Weighted Anderson clusters for the spin-(1, ½, ½) Heisenberg diamond chain

Each cell n ∈ ℤ has spins aₙ, bₙ and cₙ of lengths 1, ½ and ½ (ħ = 1), and

H = Σₙ [aₙ·bₙ + aₙ·cₙ + bₙ·aₙ₊₁ + cₙ·aₙ₊₁ + 0.25 bₙ·cₙ].

Bound the ground-state energy per cell, e, by sharing each coupling among its copies in a finite cluster, equally and then optimally.

Gaps come from the printed, rounded bounds.

If the translates of K add up to H, then e is at least K's lowest level. All bounds are verified and rounded outwards. On the consecutive sites a₁, b₁, c₁, a₂ (written a₁…a₂), equal shares give

K = a₁·b₁ + a₁·c₁ + b₁·a₂ + c₁·a₂ + (1/4) b₁·c₁.

For total spin 1, with a₁ + b₁ and a₁ + b₁ + c₁ of lengths (½, 0), (½, 1), (3/2, 1) or (3/2, 2), the matrix is [[−31/16, 2√2/3, 2/3, 0], [2√2/3, −49/48, −5√2/12, √10/6], [2/3, −5√2/12, −29/48, √5/6], [0, √10/6, √5/6, −7/16]]. The sectors of K begin at −1.9375 for total spin 0 (2 multiplets), −2.9375 for 1 (4), −0.9375 for 2 (3) and 2.0625 for 3 (1). So e ≥ −2.9375.

On a₁…a₃, equal shares give

K = (1/2) (a₁·b₁ + a₂·b₂ + a₁·c₁ + a₂·c₂ + b₁·a₂ + b₂·a₃ + c₁·a₂ + c₂·a₃) + (1/8) (b₁·c₁ + b₂·c₂).

The lowest sectors of K begin at −2.579 for total spin 0 (13 multiplets), −2.853 for 1 (30), −2.140 for 2 (29) and −1.125 for 3 (17). So e ≥ −2.853.

The lowest multiplet has ⟨a₁·b₁⟩ = −0.80 and ⟨a₂·b₂⟩ = −0.66; ⟨a₁·c₁⟩ = −0.80 and ⟨a₂·c₂⟩ = −0.66; ⟨b₁·a₂⟩ = −0.66 and ⟨b₂·a₃⟩ = −0.80; ⟨c₁·a₂⟩ = −0.66 and ⟨c₂·a₃⟩ = −0.80. To first order, moving part of a positive coupling to a copy with a higher mean raises the level. Optimizing and rounding gives

K = (1/3) a₁·b₁ + (2/3) a₂·b₂ + (1/3) a₁·c₁ + (2/3) a₂·c₂ + (2/3) b₁·a₂ + (1/3) b₂·a₃ + (2/3) c₁·a₂ + (1/3) c₂·a₃ + 0.125 b₁·c₁ + 0.125 b₂·c₂.

The lowest sectors of K begin at −2.632 for total spin 0, −2.811 for 1, −2.294 for 2 and −1.550 for 3. So e ≥ −2.811.

Matrix-product states of bond dimension χ give e ≤ −2.438 (χ = 2), −2.683 (χ = 4), −2.735 (χ = 8) and −2.740 (χ = 16 to 48). For 10 of the 21 clusters tried, picked by their results, the table has the lower bound with equal shares, that level's total spin, and the bound with optimized shares. A gap is the distance to −2.740 as a fraction of |e| ≈ 2.740.

cluster | spins | states | equal shares | total spin | gap | optimized | gap | time
a₁…a₂ | 4 | 36 | −2.9375 | 1 | 7.2% | −2.9375 | 7.2% | 0.01 s
b₁…c₂ | 5 | 48 | −2.9375 | 1 | 7.2% | −2.9375 | 7.2% | 0.01 s
a₁…c₂ | 6 | 144 | −2.9375 | 0 | 7.2% | −2.9375 | 7.2% | 0.02 s
a₁…a₃ | 7 | 432 | −2.853 | 1 | 4.1% | −2.811 | 2.6% | 0.04 s
b₁…c₃ | 8 | 576 | −2.853 | 1 | 4.1% | −2.811 | 2.6% | 0.05 s
a₁…c₃ | 9 | 1728 | −2.846 | 0 | 3.9% | −2.811 | 2.6% | 0.3 s
b₁…b₄ | 10 | 3456 | −2.883 | ½ | 5.2% | −2.797 | 2.1% | 0.2 s
c₁…c₄ | 10 | 3456 | −2.883 | ½ | 5.2% | −2.797 | 2.1% | 0.2 s
a₁…a₄ | 10 | 5184 | −2.816 | 1 | 2.8% | −2.773 | 1.2% | 0.7 s
a₁…b₄ | 11 | 10368 | −2.853 | ½ | 4.1% | −2.773 | 1.2% | 0.6 s

So −2.773 ≤ e ≤ −2.740. The lower bound comes from the row a₁…b₄, whose shares are listed below. Optimized, a₁…a₃ already beats the −2.816 of ten spins with equal shares. The cluster b₁…b₄, which cuts a₁·b₁, a₁·c₁ on the left and a₄·c₄, b₄·a₅, b₄·c₄ on the right, leaves an optimized gap of 0.057, which is 1.7 times the 0.033 of a₁…a₄, which cuts b₀·a₁, c₀·a₁ on the left and a₄·b₄, a₄·c₄ on the right. On a₁…c₃ optimizing gains 0.035. With the rest kept equal, reweighting aₙ·bₙ, aₙ·cₙ, bₙ·aₙ₊₁ and cₙ·aₙ₊₁ alone recovers over 99.9% of the unrounded gain; bₙ·cₙ alone, under 0.1%.

On a₁…b₄, the rounded shares below, listed from left to right, prove e ≥ −2.773. At the optimum, some state of the lowest level gives all copies of a term one mean. The means are uncertified.

term | copies' means at equal shares | new shares | common mean at the optimum | trial state
aₙ·bₙ | −0.74, −0.63, −0.62, −0.93 | 0.15, 0.5, 0.35, 0 | −0.709 | −0.701
aₙ·cₙ | −0.82, −0.73, −0.72 | 0.15, 0.5, 0.35 | −0.709 | −0.701
bₙ·aₙ₊₁ | −0.72, −0.76, −0.80 | 0.35, 0.5, 0.15 | −0.709 | −0.701
cₙ·aₙ₊₁ | −0.64, −0.67, −0.70 | 0.35, 0.5, 0.15 | −0.709 | −0.701
bₙ·cₙ | 0.25, 0.25, 0.25 | 0.08, 0.09, 0.08 | 0.250 | 0.250

Periodic rings have the uncertified energies per cell −2.9375 for 2 cells (below [−2.773, −2.740]), −2.8100 for 3 (below) and −2.7717 for 4 (inside).

With coupling J on bₙ·cₙ, the cluster a₁…a₃ has these rounded best shares. The upper bounds use χ ≤ 16.

J | equal-share bound | shares of aₙ·bₙ | aₙ·cₙ | bₙ·aₙ₊₁ | cₙ·aₙ₊₁ | bₙ·cₙ | e ≥ | e ≤
0.125 | −2.884 | 1/3, 2/3 | 1/3, 2/3 | 2/3, 1/3 | 2/3, 1/3 | 0.0625, 0.0625 | −2.842 | −2.771
0.375 | −2.822 | 1/3, 2/3 | 1/3, 2/3 | 2/3, 1/3 | 2/3, 1/3 | 0.1875, 0.1875 | −2.780 | −2.709
0.5 | −2.791 | 1/3, 2/3 | 1/3, 2/3 | 2/3, 1/3 | 2/3, 1/3 | 0.25, 0.25 | −2.749 | −2.677
0.75 | −2.728 | 1/3, 2/3 | 1/3, 2/3 | 2/3, 1/3 | 2/3, 1/3 | 0.375, 0.375 | −2.686 | −2.615